Which operators carry a lower bound: 6 electrons in 6 orbitals of the molecule C=C1NN1 with its C1–C2 bond stretched to 2.45 Å

The molecule C₂H₄N₂ (SMILES C=C1NN1, with its heavy atoms numbered from the left), with its C1–C2 bond stretched from 1.31 to 2.45 Å. Bond lengths in Å: C2–N4 1.39; C1–H5 1.07. We keep 6 electrons in 6 localized RHF/6-31G orbitals, and freeze the other 24. Filled in the mean field: 1 = σ(C2–N4), 2 = σ(C1–H5), 3 = p(C1). Empty: 4 = p(C2), 5 = σ*(C2–N4), 6 = σ*(C1–H5).

Let a_p and b_p remove an up and a down electron from orbital p, and E_pq = a_p†a_q + b_p†b_q. Then H = Σ h_pq E_pq + ½ Σ (pq|rs) (E_pq E_rs − δ_qr E_ps) is defined by these rounded integrals, with h_pq = h_qp and (pq|rs) = (qp|rs) = (rs|pq). Any others are set to zero. That can drop small repulsion integrals, apart from their mean field, which we add to h. With that and the rounding, this H is only a model of the active space. Energies are in millihartree.
h11 = −2315, h22 = −2578, h33 = −2025, h44 = −1592, h55 = −1321, h66 = −1647, h13 = −3, h15 = −38, h16 = 4, h25 = 2, h26 = −208, h34 = 72, h35 = −6, h45 = 17, h46 = −2, h56 = −5
(11|11) = 736, (11|22) = 161, (11|33) = 177, (11|44) = 468, (11|55) = 658, (11|66) = 156, (22|22) = 682, (22|33) = 467, (22|44) = 191, (22|55) = 167, (22|66) = 638, (33|33) = 517, (33|44) = 220, (33|55) = 188, (33|66) = 444, (44|44) = 556, (44|55) = 498, (44|66) = 186, (55|55) = 647, (55|66) = 163, (66|66) = 649
(14|14) = 20, (15|15) = 169, (23|23) = 49, (24|24) = 2, (26|26) = 156, (34|34) = 20, (36|36) = 26, (45|45) = 31
(11|13) = 2, (11|15) = −51, (11|16) = 2, (11|26) = 14, (11|34) = 43, (11|35) = −5, (11|45) = 11, (11|56) = −5, (22|15) = 19, (22|16) = −4, (22|25) = −2, (22|26) = 15, (22|34) = −54, (22|35) = 4, (33|15) = 25, (33|26) = 98, (33|34) = −58, (33|35) = 5, (44|14) = 4, (44|15) = 90, (44|26) = 24, (44|34) = 52, (44|35) = −3, (44|45) = 6, (55|15) = −10, (55|16) = 2, (55|26) = 17, (55|34) = 46, (55|35) = −5, (55|45) = 7, (55|56) = −4, (66|15) = 18, (66|16) = −4, (66|26) = −22, (66|34) = −51, (66|35) = 4
(12|26) = −2, (13|14) = 3, (13|15) = −2, (13|45) = 3, (14|15) = 4, (14|35) = 3, (14|45) = 21, (15|16) = −3, (15|26) = 5, (15|34) = 11, (15|45) = −3, (15|56) = 2, (23|24) = −10, (23|36) = 31, (23|46) = −7, (24|36) = −6, (26|34) = −16, (35|45) = 4, (36|46) = −6

E₀ is the lowest energy of this finite-basis H for 6 electrons with total spin 0. ⟨H⟩ is linear in the moments γ_pq = ⟨E_pq⟩ and Γ(pq|rs) = ⟨E_pq E_rs⟩ − δ_qr γ_ps, the spin-free one- and two-electron reduced density matrices (RDMs). As H is real, we can take the state to be real, with γ_pq = γ_qp and Γ(pq|rs) = Γ(rs|pq) = Γ(qp|sr). Minimizing ⟨H⟩ over all values of the moments that meet a chosen set of necessary conditions is a semidefinite program, and gives a lower bound (the variational 2-RDM method, or bootstrap).

Our operators are the excitations E_pq, the triplet excitations M_pq = √6 b_p†a_q, the singlet pairs S_pq = b_q a_p + b_p a_q, the triplet pairs T_pq = √6 a_q a_p, the hole pairs S† and T†, and c_p = √2 a_p and c†. The square roots only clear fractions. Averaging a state over all directions of its spin leaves γ and Γ unchanged, so we always do so, for trial states too. Then γ and Γ determine the averages of our operators' products. Normal ordering gives
⟨E_pq†E_rs⟩ = δ_pr γ_qs + Γ(qp|rs)
⟨M_pq†M_rs⟩ = 3δ_pr γ_qs − Γ(qp|rs) − 2Γ(qs|rp)
⟨S_pq†S_rs⟩ = Γ(pr|qs) + Γ(ps|qr)

The N-representability conditions that we impose are:
- Sum rules, two for the number of electrons and one for the total spin: R = Σ γ_pp − 6, R_pq = Σ_r Γ(pq|rr) − 5γ_pq and V_pq = Σ_r Γ(pr|rq) + γ_pq are zero.
- Box bounds: 0 ≤ γ_pp ≤ 2, 0 ≤ Γ(pp|qq) ≤ 4, and any other γ is within ±1 and Γ within ±2.
- ⟨A†A⟩ ≥ 0 for each single operator A above.
- The square O†O has ⟨O†O⟩ ≥ 0 for every real combination O of the operators in a chosen basis, so that their moment matrix ⟨A†B⟩ is positive semidefinite. It has a block for each type of operator, and the constant 1 counts as type E. Complete blocks give the P (S, T), Q (S†, T†) and G (E, M) conditions.

This H is small enough to diagonalize, so we do that first. To make a trial state, we take the main kets of the exact lowest state, and optimize and round their amplitudes. This trial state, which we don't normalize, gives an upper bound. In its kets, pq creates the singlet pair a_p†b_q† + a_q†b_p†, and pp creates a_p†b_p†.
ψ = 500|11 22 33⟩ − 44|11 33 66⟩ − 42|22 33 55⟩ + 12|11 22 34⟩ − 12|11 22 44⟩ − 8|11 22 66⟩ − 6|22 33 44⟩ − 4|11 23 46⟩ + 4|33 55 66⟩ + 3|11 26 34⟩ − 3|15 22 34⟩ + 2|13 22 45⟩
Its energy is U ≈ −8809.071, and its correlation energy, counted from its first ket, is 30. The orbitals hold 1.99, 1.98, 2.00, 0.00, 0.01 and 0.02 electrons. By the gap we mean U minus the lower bound, and by a gain or loss a rise or fall of the lower bound. We also use E₀ to judge our progress and decide when to stop.

We start with all 157 operators in the basis. The bound is then −8810.700, and the gap is 1.629. Adding the T1 and T2 conditions as well, ⟨O†O + OO†⟩ ≥ 0 for every cubic O, would leave 0.219. The question is which of our operators the bound needs, if we let the gap grow to a limit of about 12. Choices are made before rounding, and ties or very near ties are broken arbitrarily. Gains, losses and computed bounds follow from the rounded gaps, so a very small gain or loss shows as zero. Moments, matrix entries, weights and other diagnostics are each rounded from unrounded values, so they can disagree in the last digits, or show as zero when small. Numbers are computed in floating point unless they are called proved. Proved bounds are rounded outwards, and the windows between them come from the printed numbers, as do percentages. By the minimizer we mean the optimal moments, taken near their analytic centre if they aren't unique.

Leaving aside the smallest blocks:
block | operators | gap without it | gap with no other block
E | 37 | 95.3 | 56.2
M | 36 | 4.78 | 1509
S | 21 | 2.542 | 1791
S† | 21 | 2.889 | 1707
T | 15 | 1.635 | 5183
T† | 15 | 1.649 | 4865

The dual solution is a certificate: it writes ⟨H⟩ as the bound plus nonnegative terms, such as weighted squares. A term's slack is its value in ψ, so the slacks add up to the gap and show where the bound, or ψ, falls short. In a tight certificate, an operator's square can therefore have a large weight only if the operator nearly annihilates ψ. A certificate's split into squares isn't unique, so squares that we quote in different places can come from different splits.

These are some of the certificate's main squares:
weight | operator | slack
497 | E15 − 0.11 E66 − 0.1 E22 + 0.26 + … | 0.11
438 | E26 + 0.15 E66 + 0.14 E22 − 0.45 + … | 0.12
335 | E66 + 0.98 E22 + 0.45 E33 − 2.18 + … | 0.38
115 | S11† + 0.09 S55† + 0.07 S15† + … | 0.08
101 | S66 + 0.09 S22 + 0.08 S26 + 0.06 S44 + … | 0.09
The sum E22 + E66 counts the electrons in σ(C1–H5) and σ*(C1–H5) together, and that number fluctuates much less than its parts: its variance is 0.0010 in ψ, against 0.032 for E66 alone.
Since E26 puts an electron into the nearly full σ(C1–H5), it nearly annihilates ψ, and its square averages to only 0.016 there.
The sum E22 + E66 counts the electrons in σ(C1–H5) and σ*(C1–H5) together, and that number fluctuates much less than its parts: its variance is 0.0010 in ψ, against 0.031 for E22 alone.

Losses from leaving out sum rules instead: the R_pp → 0.000; the other R_pq → 0.000; the spin rules → 0.044; all but R → 0.054.

We first remove the whole of blocks T, T†, c and c†, which leaves a gap of 1.722. We then try removing each operator in turn, and drop E12, E21, E25, E44, E65, M11, M12, M13, M16, M21, M23, M24, M31, M32, M35, M36, M42, M46, M52, M53, M63, M64, S12, S23, S24, S25, S36, S46, S12†, S13†, S14†, S15† and S25†, which add little. That leaves a gap of 1.781. From here we remove one operator at a time. Removing an operator is like adding an infinite ε to its diagonal entry in the moment matrix. As ε grows, the bound falls at the rate Z, the operator's diagonal entry in the certificate's Gram matrix. But Z shrinks as other operators take over, at first over the range r = −Z/(dZ/dε). So Zr is a rough guide to the loss. It is usually too low, and far too low if the others can't take over fully. One extra solve gives Z and r for every operator, from the interior-point solver's Hessian on the central path at a barrier weight of gap/200. The first time, we try every removal by solving again. After that we try the four with the least Zr, five at random, and those that lost least when last tried. We take the one that loses least, and the tables show it with a random sample of the others that we tried.

Next we remove these, with the gap after each: S45† → 1.782; E52 → 1.784; M45 → 1.786; S24† → 1.790; M61 → 1.795; M41 → 1.801; M14 → 1.805; S36† → 1.814; M65 → 1.821; S56† → 1.831; E42 → 1.846; S26 → 1.855; S35† → 1.870; S14 → 1.887; S35 → 1.905; E56 → 1.919.

With 66 operators left, the gap is 1.919. We try 12 removals, and show 8.
operator | Z | r | Zr | loss
E24 | 10 | 0.0022 | 0.022 | 0.045
E45 | 3.0 | 0.0065 | 0.020 | 0.064
E46 | 3.1 | 0.0053 | 0.016 | 0.028
E51 | 3.5 | 0.80 | 2.8 | 3.92
S13 | 0.028 | 1.1 | 0.031 | 0.060
S15 | 30 | 0.0023 | 0.069 | 2.58
S16† | 1.2 | 0.011 | 0.013 | 0.527
S33† | 61 | 0.022 | 1.3 | 0.973
We remove E46, which moves an electron from σ*(C1–H5) to p(C2). That makes S66 matter more: its loss rises from 0.352 to 0.806.
The new minimizer has Γ(35|64) = 0.049 (0.00 in ψ; coefficient 0 in ⟨H⟩), γ55 = 0.02, γ66 = 0.02, Γ(35|53) = −0.01 and Γ(46|64) = 0.00. For O = E35 − 0.9 E46,
⟨O†O⟩ = [γ55 + Γ(35|53)] + 0.81[γ66 + Γ(46|64)] − 1.8Γ(35|64) = 0.010 + 0.016 − 0.088 = −0.062, against 0.014 in ψ.

Next we remove E32, which leaves a gap of 1.986.

With 64 operators left, the gap is 1.986. We try 11 removals, and show 9.
operator | Z | r | Zr | loss
E45 | 2.7 | 0.0066 | 0.018 | 0.060
E51 | 3.5 | 0.82 | 2.9 | 4.05
E53 | 0.019 | 1.1 | 0.021 | 0.041
E66 | 400 | 0.015 | 6.0 | 158.2
M15 | 87 | 0.0070 | 0.61 | 0.596
M25 | 0.77 | 0.021 | 0.016 | 12.00
M66 | 169 | 0.0087 | 1.5 | 1.15
S13 | 0.029 | 1.1 | 0.032 | 0.061
S66 | 84 | 0.0072 | 0.60 | 0.812
We remove E53, which moves an electron from p(C1) to σ*(C2–N4).

With 63 operators left, the gap is 2.027. We try 13 removals, and show 6.
operator | Z | r | Zr | loss
E16 | 2.3 | 0.010 | 0.023 | 0.518
E24 | 10 | 0.0027 | 0.027 | 4.05
E41 | 0.033 | 0.82 | 0.027 | 0.073
E45 | 3.9 | 0.0069 | 0.027 | 0.078
M25 | 0.78 | 0.021 | 0.016 | 12.00
M43 | 0.049 | 2.6 | 0.13 | 0.228
We remove E41, which moves an electron from σ(C2–N4) to p(C2).
The new minimizer has Γ(13|45) = −0.008 (−0.003 in ψ; coefficient 6 in ⟨H⟩, counting every term with this moment) and Γ(13|55) = 0.008 (0.000 in ψ; coefficient 0 in ⟨H⟩). For A = E31, B = E45, C = E55 and D = E41,
⟨A†A⟩ = γ11 + Γ(13|31) = 0.0090
⟨A†B⟩ = Γ(13|45) = −0.0081, ⟨B†B⟩ = γ55 + Γ(45|54) = 0.0146
⟨A†C⟩ = Γ(13|55) = 0.0079, ⟨B†C⟩ = Γ(45|55) = 0.0016, ⟨C†C⟩ = γ55 + Γ(55|55) = 0.030
⟨A†D⟩ = Γ(13|41) = −0.089, ⟨B†D⟩ = γ15 + Γ(14|45) = 0.003, ⟨C†D⟩ = Γ(14|55) = 0.000, ⟨D†D⟩ = γ11 + Γ(14|41) = 1.97
So O = A + 0.5B − 0.3C + 0.04D has ⟨O†O⟩ = −0.0018, against 0.0064 in ψ.

With 62 operators left, the gap is 2.100. We try 15 removals, and show 7.
operator | Z | r | Zr | loss
E23 | 14 | 0.013 | 0.18 | 0.252
E54 | 4.8 | 0.013 | 0.062 | 0.086
E63 | 0.094 | 0.62 | 0.058 | 0.115
M54 | 1.3 | 0.10 | 0.13 | 0.428
M56 | 0.42 | 0.044 | 0.018 | 14.46
S16† | 1.3 | 0.011 | 0.014 | 0.519
S23† | 44 | 0.0070 | 0.31 | 0.131
We remove E54, which moves an electron from p(C2) to σ*(C2–N4).
The new minimizer has Γ(16|45) = −0.050 (0.00 in ψ; coefficient 0 in ⟨H⟩), γ44 = 0.01, γ66 = 0.02, Γ(16|61) = −0.01 and Γ(45|54) = 0.00. For O = E16 + 0.9 E54,
⟨O†O⟩ = [γ66 + Γ(16|61)] + 0.81[γ44 + Γ(45|54)] + 1.8Γ(16|45) = 0.010 + 0.008 − 0.090 = −0.072, against 0.0030 in ψ.

With 61 operators left, the gap is 2.186. We try 14 removals, and show 6.
operator | Z | r | Zr | loss
E14 | 11 | 0.011 | 0.12 | 24.11
E24 | 10 | 0.0030 | 0.030 | 4.04
M33 | 78 | 0.0050 | 0.39 | 15.57
S13 | 0.045 | 1.1 | 0.050 | 0.087
S16 | 2.8 | 0.019 | 0.053 | 0.122
S34† | 7.6 | 0.027 | 0.21 | 30.5
We remove S13, which takes a singlet pair from σ(C2–N4) and p(C1).
The new minimizer has Γ(14|34) = 0.04 (0.00 in ψ; coefficient 0 in ⟨H⟩) and Γ(34|34) = −0.10 (−0.05 in ψ; coefficient 20 in ⟨H⟩). For A = S45, B = S44, C = S13 and D = S33,
⟨A†A⟩ = Γ(44|55) + Γ(45|54) = 0.0011
⟨A†B⟩ = 2Γ(44|45) = −0.0010, ⟨B†B⟩ = 2Γ(44|44) = 0.0133
⟨A†C⟩ = Γ(14|35) + Γ(15|34) = −0.073, ⟨B†C⟩ = 2Γ(14|34) = 0.090, ⟨C†C⟩ = Γ(11|33) + Γ(13|31) = 1.97
⟨A†D⟩ = 2Γ(34|35) = 0.046, ⟨B†D⟩ = 2Γ(34|34) = −0.200, ⟨C†D⟩ = 2Γ(13|33) = 0.00, ⟨D†D⟩ = 2Γ(33|33) = 3.95
So O = A − 0.9B + 0.1C − 0.06D has ⟨O†O⟩ = −0.010, against 0.021 in ψ.

With 60 operators left, the gap is 2.273. We try 16 removals, and show 7.
operator | Z | r | Zr | loss
E14 | 13 | 0.011 | 0.14 | 24.10
E16 | 2.3 | 0.0095 | 0.022 | 0.506
E63 | 0.087 | 0.63 | 0.055 | 0.099
S16 | 2.9 | 0.018 | 0.052 | 0.107
S34 | 5.9 | 0.017 | 0.10 | 0.330
S23† | 44 | 0.0081 | 0.36 | 0.153
S26† | 38 | 0.0022 | 0.084 | 28.1
We remove E63, which moves an electron from p(C1) to σ*(C1–H5).
The new minimizer has Γ(23|46) = 0.012 (0.005 in ψ; coefficient −14 in ⟨H⟩) and γ34 = 0.10 (0.05 in ψ; coefficient 144 in ⟨H⟩). For A = E64, B = E23 and C = E63,
⟨A†A⟩ = γ44 + Γ(46|64) = 0.0105
⟨A†B⟩ = Γ(23|46) = 0.0122, ⟨B†B⟩ = γ33 + Γ(23|32) = 0.016
⟨A†C⟩ = γ34 + Γ(36|64) = 0.103, ⟨B†C⟩ = Γ(23|36) = 0.000, ⟨C†C⟩ = γ33 + Γ(36|63) = 1.97
So O = A − 0.6B − 0.05C has ⟨O†O⟩ = −0.0038, against 0.0041 in ψ.

With 59 operators left, the gap is 2.372. We try 11 removals, and show 7.
operator | Z | r | Zr | loss
E13 | 3.0 | 0.0076 | 0.023 | 0.524
E16 | 2.3 | 0.010 | 0.023 | 0.517
M25 | 0.92 | 0.019 | 0.017 | 12.00
M54 | 1.6 | 0.11 | 0.18 | 1.57
M55 | 26 | 0.0016 | 0.042 | 0.125
S16 | 2.9 | 0.018 | 0.052 | 0.108
S23† | 47 | 0.010 | 0.47 | 0.210
We remove S16, which takes a singlet pair from σ(C2–N4) and σ*(C1–H5).
The new minimizer has Γ(14|64) = 0.041 (0.00 in ψ; coefficient 0 in ⟨H⟩), Γ(11|66) = 0.02, Γ(16|61) = −0.01 and Γ(44|44) = 0.007. For O = S16 − S44,
⟨O†O⟩ = [Γ(11|66) + Γ(16|61)] + 2Γ(44|44) − 4Γ(14|64) = 0.010 + 0.014 − 0.164 = −0.140, against 0.019 in ψ.

With 58 operators left, the gap is 2.480. We try 14 removals, and show 8.
operator | Z | r | Zr | loss
E23 | 11 | 0.013 | 0.14 | 0.169
E36 | 6.5 | 0.0069 | 0.045 | 11.97
E43 | 0.55 | 4.1 | 2.3 | 6.63
E64 | 15 | 0.013 | 0.20 | 10.78
M34 | 13 | 0.0071 | 0.092 | 0.306
M43 | 0.065 | 2.1 | 0.14 | 0.487
S33 | 0.22 | 2.0 | 0.44 | 0.468
S46† | 0.13 | 1.0 | 0.13 | 0.206
We remove E23, which moves an electron from p(C1) to σ(C1–H5).
The new minimizer has Γ(13|32) = 0.38 (0.00 in ψ; coefficient 0 in ⟨H⟩), γ33 = 1.99, Γ(13|31) = −1.97 and Γ(23|32) = −1.97. For O = E13 − E23,
⟨O†O⟩ = [γ33 + Γ(13|31)] + [γ33 + Γ(23|32)] − 2Γ(13|32) = 0.02 + 0.02 − 0.76 = −0.72, against 0.031 in ψ.

Next we remove these, with the gap after each: S23† → 2.897; S46† → 2.900.

With 55 operators left, the gap is 2.900. We try 16 removals, and show 8.
operator | Z | r | Zr | loss
E13 | 4.0 | 0.0077 | 0.031 | 0.54
E26 | 357 | 0.013 | 4.6 | 61.5
E61 | 0.021 | 3.8 | 0.080 | 0.39
E64 | 2.8 | 0.018 | 0.050 | 10.62
S22 | 0.53 | 0.72 | 0.38 | 0.26
S34 | 6.6 | 0.014 | 0.092 | 0.33
S55 | 26 | 0.0048 | 0.12 | 87.9
S16† | 2.7 | 0.013 | 0.035 | 8.10
We remove S22, which takes a singlet pair from σ(C1–H5).
The new minimizer has Γ(36|36) = −0.11 (−0.03 in ψ; coefficient 26 in ⟨H⟩) and Γ(33|34) = 0.10 (0.05 in ψ; coefficient −116 in ⟨H⟩). For A = S66, B = S34, C = S22 and D = S33,
⟨A†A⟩ = 2Γ(66|66) = 0.035
⟨A†B⟩ = 2Γ(36|46) = 0.000, ⟨B†B⟩ = Γ(33|44) + Γ(34|43) = 0.016
⟨A†C⟩ = 2Γ(26|26) = −0.346, ⟨B†C⟩ = 2Γ(23|24) = 0.01, ⟨C†C⟩ = 2Γ(22|22) = 3.96
⟨A†D⟩ = 2Γ(36|36) = −0.211, ⟨B†D⟩ = 2Γ(33|34) = 0.21, ⟨C†D⟩ = 2Γ(23|23) = 0.02, ⟨D†D⟩ = 2Γ(33|33) = 3.95
So O = A − 0.6B + 0.1C + 0.1D has ⟨O†O⟩ = −0.018, against 0.021 in ψ.

Next we remove S33, which leaves a gap of 3.29.

With 53 operators left, the gap is 3.29. We try 17 removals, and show 8.
operator | Z | r | Zr | loss
E24 | 3.0 | 0.0078 | 0.023 | 4.00
E35 | 27 | 0.013 | 0.35 | 82.1
E36 | 5.6 | 0.013 | 0.073 | 11.98
E45 | 8.8 | 0.012 | 0.11 | 0.65
E61 | 0.022 | 3.7 | 0.081 | 0.34
S34 | 11 | 0.027 | 0.30 | 0.71
S11† | 115 | 0.0091 | 1.0 | 1.11
S16† | 2.5 | 0.011 | 0.028 | 8.09
We remove E61, which moves an electron from σ(C2–N4) to σ*(C1–H5).
The new minimizer has Γ(15|16) = 0.118 (0.00 in ψ; coefficient −6 in ⟨H⟩), γ11 = 1.98, γ55 = 0.0166, Γ(15|15) = −0.169, Γ(15|51) = −0.0008, Γ(15|61) = 0.00 and Γ(16|61) = 0.00. For O = E15 + 0.1 E51 − 0.06 E61,
⟨O†O⟩ = [γ55 + Γ(15|51)] + 0.01[γ11 + Γ(15|51)] + 0.0036[γ11 + Γ(16|61)] + 0.2Γ(15|15) − 0.12Γ(15|16) − 0.012Γ(15|61) = 0.0158 + 0.0198 + 0.0071 − 0.0338 − 0.0142 + 0.0000 = −0.0053, against 0.0082 in ψ.

With 52 operators left, the gap is 3.63. We try 12 removals, and show 7.
operator | Z | r | Zr | loss
E13 | 6.3 | 0.0065 | 0.041 | 0.50
E24 | 3.1 | 0.0082 | 0.025 | 4.00
E45 | 9.0 | 0.012 | 0.11 | 0.67
M25 | 0.86 | 0.027 | 0.023 | 11.99
M51 | 0.75 | 1.1 | 0.83 | 1.23
S34 | 11 | 0.029 | 0.32 | 0.69
S16† | 3.4 | 0.0093 | 0.032 | 8.08
We remove E13, which moves an electron from p(C1) to σ(C2–N4).
The new minimizer has Γ(13|51) = 0.13 (0.00 in ψ; coefficient −4 in ⟨H⟩), γ33 = 1.98, γ35 = 0.04, γ55 = 0.02, Γ(13|31) = −1.97 and Γ(15|51) = 0.00. For O = E13 − E15,
⟨O†O⟩ = [γ33 + Γ(13|31)] + [γ55 + Γ(15|51)] − 2[γ35 + Γ(13|51)] = 0.01 + 0.02 − 0.34 = −0.31, against 0.029 in ψ.

Next we remove these, with the gap after each: S66 → 5.02; S45 → 5.98; S11 → 7.23.

With 48 operators left, the gap is 7.23. We try 13 removals, and show 8.
operator | Z | r | Zr | loss
M25 | 1.1 | 0.038 | 0.042 | 11.99
M51 | 0.81 | 1.9 | 1.5 | 1.73
M62 | 1.2 | 3.6 | 4.3 | 4.71
S55 | 8.1 | 0.091 | 0.74 | 88.0
S11† | 124 | 0.026 | 3.2 | 39.7
S16† | 3.9 | 0.012 | 0.047 | 8.02
S26† | 17 | 0.0044 | 0.075 | 152.0
S55† | 1.2 | 1.4 | 1.7 | 2.99
We remove M51, which moves an electron from σ(C2–N4) to σ*(C2–N4) and flips its spin.
The new minimizer has Γ(14|35) = −0.13 (0.00 in ψ; coefficient 6 in ⟨H⟩) and Γ(34|34) = −0.17 (−0.05 in ψ; coefficient 20 in ⟨H⟩). For A = M15, B = M34, C = M43 and D = M51,
⟨A†A⟩ = 3γ55 − 2Γ(11|55) − Γ(15|51) = 0.041
⟨A†B⟩ = −2Γ(13|45) − Γ(15|43) = 0.023, ⟨B†B⟩ = 3γ44 − 2Γ(33|44) − Γ(34|43) = 0.05
⟨A†C⟩ = −2Γ(14|35) − Γ(15|34) = 0.30, ⟨B†C⟩ = −3Γ(34|34) = 0.51, ⟨C†C⟩ = 3γ33 − 2Γ(33|44) − Γ(34|43) = 5.77
⟨A†D⟩ = −3Γ(15|15) = 0.56, ⟨B†D⟩ = −2Γ(14|35) − Γ(15|34) = 0.30, ⟨C†D⟩ = −2Γ(13|45) − Γ(15|43) = 0.02, ⟨D†D⟩ = 3γ11 − 2Γ(11|55) − Γ(15|51) = 5.93
So O = A + 0.7B − 0.1C − 0.1D has ⟨O†O⟩ = −0.070, against 0.039 in ψ.

Every removal that we try now would take the gap past our limit, so we stop. A check of all the removals shows that the cheapest, of E24, would raise it to 12.96. We end with these 47 operators, for which the bound is −8818.03 and the gap is 8.96:
Block E: all but E12, E13, E21, E23, E25, E32, E41, E42, E44, E46, E52, E53, E54, E56, E61, E63 and E65
Block M: M15, M22, M25, M26, M33, M34, M43, M44, M54, M55, M56, M62, M66
Block S: S15, S34, S44, S55, S56
Block S†: S11†, S16†, S22†, S26†, S33†, S34†, S44†, S55†, S66†

Losses don't add. Two operators that can stand in for each other lose more together than the sum, and two that need each other lose less. We try a random 40 of the 596 pairs that share an orbital or a block. These are the three that lose most relative to the sum, the two that lose least, and three more at random:
A | B | without A | without B | without both
E22 | M22 | 331 | 79.6 | 410
E33 | E55 | 396 | 29.7 | 622
E34 | M43 | 59.8 | 15.09 | 72.3
E35 | S34 | 86.4 | 12.95 | 111.3
E51 | S11† | 42.8 | 50.1 | 394
E66 | S16† | 329 | 8.02 | 344
M44 | M56 | 23.0 | 23.4 | 27.1
M55 | M56 | 22.9 | 23.4 | 25.5

The sum-of-squares certificate for the conditions that we chose, rounded to rational numbers and verified in exact arithmetic, proves E₀ ≥ −8818.04. These are some of its main squares:
weight | operator | slack
549 | E66 + 0.96 E22 + 0.4 E33 − 2.65 + … | 0.8
437 | E26 + 0.09 E62 + 0.04 E33 − 0.06 + … | 0.2
435 | E15 − 0.21 E55 − 0.17 E11 + 0.51 + … | 0.3
216 | S11† + 0.1 S55† + … | 0.2
136 | E55 + 0.92 E11 − 0.29 E33 − 1.25 + … | 0.2
119 | M26 − 0.39 M33 − 0.27 M44 − 0.15 M55 + … | 0.2
To see why E26 and E62 go together, note that E26|11 33 66⟩ = E62|11 22 33⟩. These kets have amplitudes −44 and 500 in ψ, so they cancel in E26 + 0.088 E62. Its square averages to 0.00083 in ψ, against 0.016 for E26 alone.

With the trial state, we have proved −8818.04 ≤ E₀ ≤ −8809.07, a window of 8.97, or 30% of ψ's correlation energy. Our earlier diagonalization gave E₀ ≈ −8809.29, so the lower bound is off by 8.75 and the upper by 0.22.